An exciton in a spherical nanocrystal with an ionized acceptor

An electron (1) and a hole (2) have the mass ratio m₂/m₁ = 3. In excitonic units, without image forces, H = −0.375∇₁² − 0.125∇₂² + 1/r₁ − 1/r₂ − 1/r₁₂, in the continuum ball r < 2, with ψ = 0 at its wall. Enclose E, the lowest L = 0 level.

Bounds are rounded outwards (lower ones, floors and orbital energies down, and upper ones and Ritz values up). Gaps and differences come from the printed numbers.

With T₁ and T₂ the kinetic terms, 0.6T₁ + 0.06T₂ − 1/r₁₂ is hydrogen-like with 1/μ = 0.465, so it's at least −μ/2 ≥ −1.076. The rest, with 0.4T₁ and 0.94T₂, has independent particles. Their orbitals, bounded by local energies and named as in hydrogen, put floors under the first levels. The last column is an estimate from above, from the largest basis below.
level | orbitals | their energies | floor | Ritz value
1 | 1s 1s | 1.383, −2.128 | −1.821 | −1.058
2 | 2s 1s | 2.861, −2.128 | −0.343 | 0.623
3 | 1s 2s | 1.383, −0.406 | −0.099 | 1.442
4 | 2p 2p | 1.629, −0.468 | 0.085 | 1.831
5 | 2p 3p | 1.629, 0.514 | 1.067 | 1.971
Given a floor ρ under level 2, Temple's inequality is E ≥ ⟨H⟩ − variance/(ρ − ⟨H⟩) for ⟨H⟩ < ρ. Lehmann's method optimizes it, and can use any later floor that exceeds the previous level's Ritz value, as at level 2.

Let x₁, x₂ and x₁₂ be the distances in units of the radius. Trial functions are (1 − x₁)(1 − x₂) times a polynomial Q in them.
Q = 1 has, in the unit ball, ⟨−½∇₁²⟩ = 5, ⟨−½∇₂²⟩ = 5, ⟨1/x₁⟩ = 5/2, ⟨1/x₂⟩ = 5/2 and ⟨1/x₁₂⟩ = 25/14. In H these count 0.1875, 0.0625, 0.5, −0.5 and −0.5 times. So ⟨H⟩ ≈ 0.9375 + 0.3125 + 1.2500 − 1.2500 − 0.8929, and E ≤ 0.358. That is above the floor −0.343, so Temple's bound is void.
Q = −1 + x₂ has ⟨−½∇₁²⟩ = 5, ⟨−½∇₂²⟩ = 7, ⟨1/x₁⟩ = 5/2, ⟨1/x₂⟩ = 7/2 and ⟨1/x₁₂⟩ = 133/66. So ⟨H⟩ ≈ 0.9375 + 0.4375 + 1.2500 − 1.7500 − 1.0076, and E ≤ −0.132. That is above the floor −0.343, so Temple's bound is void.
Q = −5 − 3x₁ + 14x₂ + 2x₁₂ + x₁² + 2x₁x₂ − 10x₂² + x₁x₁₂ − x₂x₁₂ − x₁₂² has ⟨−½∇₁²⟩ = 279292/54253, ⟨−½∇₂²⟩ = 1067651/54253, ⟨1/x₁⟩ = 132583/54253, ⟨1/x₂⟩ = 317344/54253 and ⟨1/x₁₂⟩ = 131862/54253. So ⟨H⟩ ≈ 0.96524 + 1.22994 + 1.22190 − 2.92467 − 1.21525, and E ≤ −0.722. With variance 2.9537, Temple subtracts 2.9537/0.37984: E ≥ −8.50, which is weaker than level 1's floor.

All Q up to a given degree, with gaps relative to ⟨1/r₁₂⟩ ≈ 1.21:
degree | functions | level whose floor is used | Lehmann lower | Ritz upper | relative gap | seconds, given the integrals
0 | 1 | – | no bound | 0.358 | – | 0.003
1 | 4 | – | no bound | −0.309 | – | 0.002
2 | 10 | 2 | −6.4 | −0.75 | 4.7 | 0.006
3 | 20 | 2 | −3.1 | −0.970 | 1.8 | 0.007
4 | 35 | 2 | −1.64 | −1.042 | 0.49 | 0.009
5 | 56 | 2 | −1.151 | −1.0563 | 0.078 | 0.01
7 | 120 | 2 | −1.0600 | −1.05837 | 0.0013 | 0.02
9 | 220 | 2 | −1.05856 | −1.05839 | 1.4e-4 | 0.04
The first of these printed bounds to beat the floor −1.821 is at degree 4.

At degree 5, keeping only some powers of x₁₂, with the best Ritz value standing for E:
powers | functions | Lehmann | Ritz | E − Lehmann | Ritz − E
0 only | 21 | −1.54 | −1.018 | 0.48 | 0.040
0, 2, 4 | 34 | −1.50 | −1.043 | 0.44 | 0.015
0, 1 | 36 | −1.26 | −1.0532 | 0.20 | 0.0052

The best function's kinetic energies are 0.9559 and 2.039, and the central charge contributes 1.174 and −4.014 (uncertified). As the radius varies:
radius | lower | upper
1.2 | 0.71901 | 0.71903
1.6 | −0.50709 | −0.50702
2 | −1.05856 | −1.05839
2.4 | −1.3535 | −1.3520
So E changes sign between 1.2 and 1.6.